Envelope bounds from Coulomb and oscillator tangents

(a) A particle in two dimensions has H = −∇² + V with V = 8r + 2 ln(r + 2) (ħ²/2m = 1). E(n, ℓ) is the level with n radial nodes and angular momentum ℓ. Enclose E(0, 1), E(0, 2) and E(1, 0).
(b) As in (a), with V = 8r + 2 ln(r + 4).

Bounds are rounded outwards (lower ones down, upper ones up). Percentage gaps come from the rounded numbers as printed.

(a) Here V′ = 8 + 2/(r + 2), and
  (r²V′)′ = 2r(r + 4)/(r + 2)² + 16r ≥ 0
  (V′/r)′ = −4(r + 1)/(r²(r + 2)²) − 8/r² ≤ 0
So V is convex in −1/r and concave in r². It lies above each tangent A − Z/r, with levels A − Z²/(2n + 2ℓ + 1)², and below each tangent B + ω²r², with levels B + ω(4n + 2ℓ + 2).

E(0, 1). The best Coulomb contact solves r³V′ = 9/2, near r = 0.802. At r = 3/4, Z = r²V′ = 54/11 and A = V + rV′ = 138/11 + 2 ln(11/4), so E ≥ 138/11 + 2 ln(11/4) − (18/11)² > 11.89. For the oscillator r³V′ = 8 near 0.973. At r = 1, ω² = V′/(2r) = 13/3 and B = V − rV′/2 = 11/3 + 2 ln 3, so E ≤ 11/3 + 2 ln 3 + 4√(13/3) < 14.20.

E(0, 2). The best Coulomb contact solves r³V′ = 25/2, near r = 1.13. At r = 7/6, Z = r²V′ = 2009/171 and A = V + rV′ = 1106/57 + 2 ln(19/6), so E ≥ 1106/57 + 2 ln(19/6) − (2009/855)² > 16.18. For the oscillator r³V′ = 18 near 1.28. At r = 4/3, ω² = V′/(2r) = 129/40 and B = V − rV′/2 = 74/15 + 2 ln(10/3), so E ≤ 74/15 + 2 ln(10/3) + 6√(129/40) < 18.12.

E(1, 0). The best Coulomb contact solves r³V′ = 9/2, near r = 0.802. At r = 3/4, Z = r²V′ = 54/11 and A = V + rV′ = 138/11 + 2 ln(11/4), so E ≥ 138/11 + 2 ln(11/4) − (18/11)² > 11.89. For the oscillator r³V′ = 18 near 1.28. At r = 4/3, ω² = V′/(2r) = 129/40 and B = V − rV′/2 = 74/15 + 2 ln(10/3), so E ≤ 74/15 + 2 ln(10/3) + 6√(129/40) < 18.12.

The bounds, and their gap as a share of the state's kinetic energy, are
level | lower | upper | numerical (uncertified) | kinetic energy (uncertified) | gap
E(0, 1) | 11.89 | 14.20 | 13.633 | 4.04 | 57%
E(0, 2) | 16.18 | 18.12 | 17.617 | 5.34 | 36%
E(1, 0) | 11.89 | 18.12 | 16.980 | 5.13 | 121%

(b) Here V′ = 8 + 2/(r + 4), and
  (r²V′)′ = 2r(r + 8)/(r + 4)² + 16r ≥ 0
  (V′/r)′ = −4(r + 2)/(r²(r + 4)²) − 8/r² ≤ 0
So V is convex in −1/r and concave in r².

E(0, 1). The best Coulomb contact solves r³V′ = 9/2, near r = 0.812. At r = 4/5, Z = r²V′ = 404/75 and A = V + rV′ = 197/15 + 2 ln(24/5), so E ≥ 197/15 + 2 ln(24/5) − (404/225)² > 13.04. For the oscillator r³V′ = 8 near 0.984. At r = 1, ω² = V′/(2r) = 21/5 and B = V − rV′/2 = 19/5 + 2 ln 5, so E ≤ 19/5 + 2 ln 5 + 4√(21/5) < 15.22.

E(0, 2). The best Coulomb contact solves r³V′ = 25/2, near r = 1.14. At r = 6/5, Z = r²V′ = 3924/325 and A = V + rV′ = 1278/65 + 2 ln(26/5), so E ≥ 1278/65 + 2 ln(26/5) − (3924/1625)² > 17.12. For the oscillator r³V′ = 18 near 1.29. At r = 4/3, ω² = V′/(2r) = 201/64 and B = V − rV′/2 = 61/12 + 2 ln(16/3), so E ≤ 61/12 + 2 ln(16/3) + 6√(201/64) < 19.07.

E(1, 0). The best Coulomb contact solves r³V′ = 9/2, near r = 0.812. At r = 3/4, Z = r²V′ = 90/19 and A = V + rV′ = 234/19 + 2 ln(19/4), so E ≥ 234/19 + 2 ln(19/4) − (30/19)² > 12.93. For the oscillator r³V′ = 18 near 1.29. At r = 4/3, ω² = V′/(2r) = 201/64 and B = V − rV′/2 = 61/12 + 2 ln(16/3), so E ≤ 61/12 + 2 ln(16/3) + 6√(201/64) < 19.07.

The bounds, and their gap as a share of the state's kinetic energy, are
level | lower | upper | numerical (uncertified) | kinetic energy (uncertified) | gap
E(0, 1) | 13.04 | 15.22 | 14.682 | 3.95 | 55%
E(0, 2) | 17.12 | 19.07 | 18.586 | 5.25 | 37%
E(1, 0) | 12.93 | 19.07 | 17.972 | 5.04 | 122%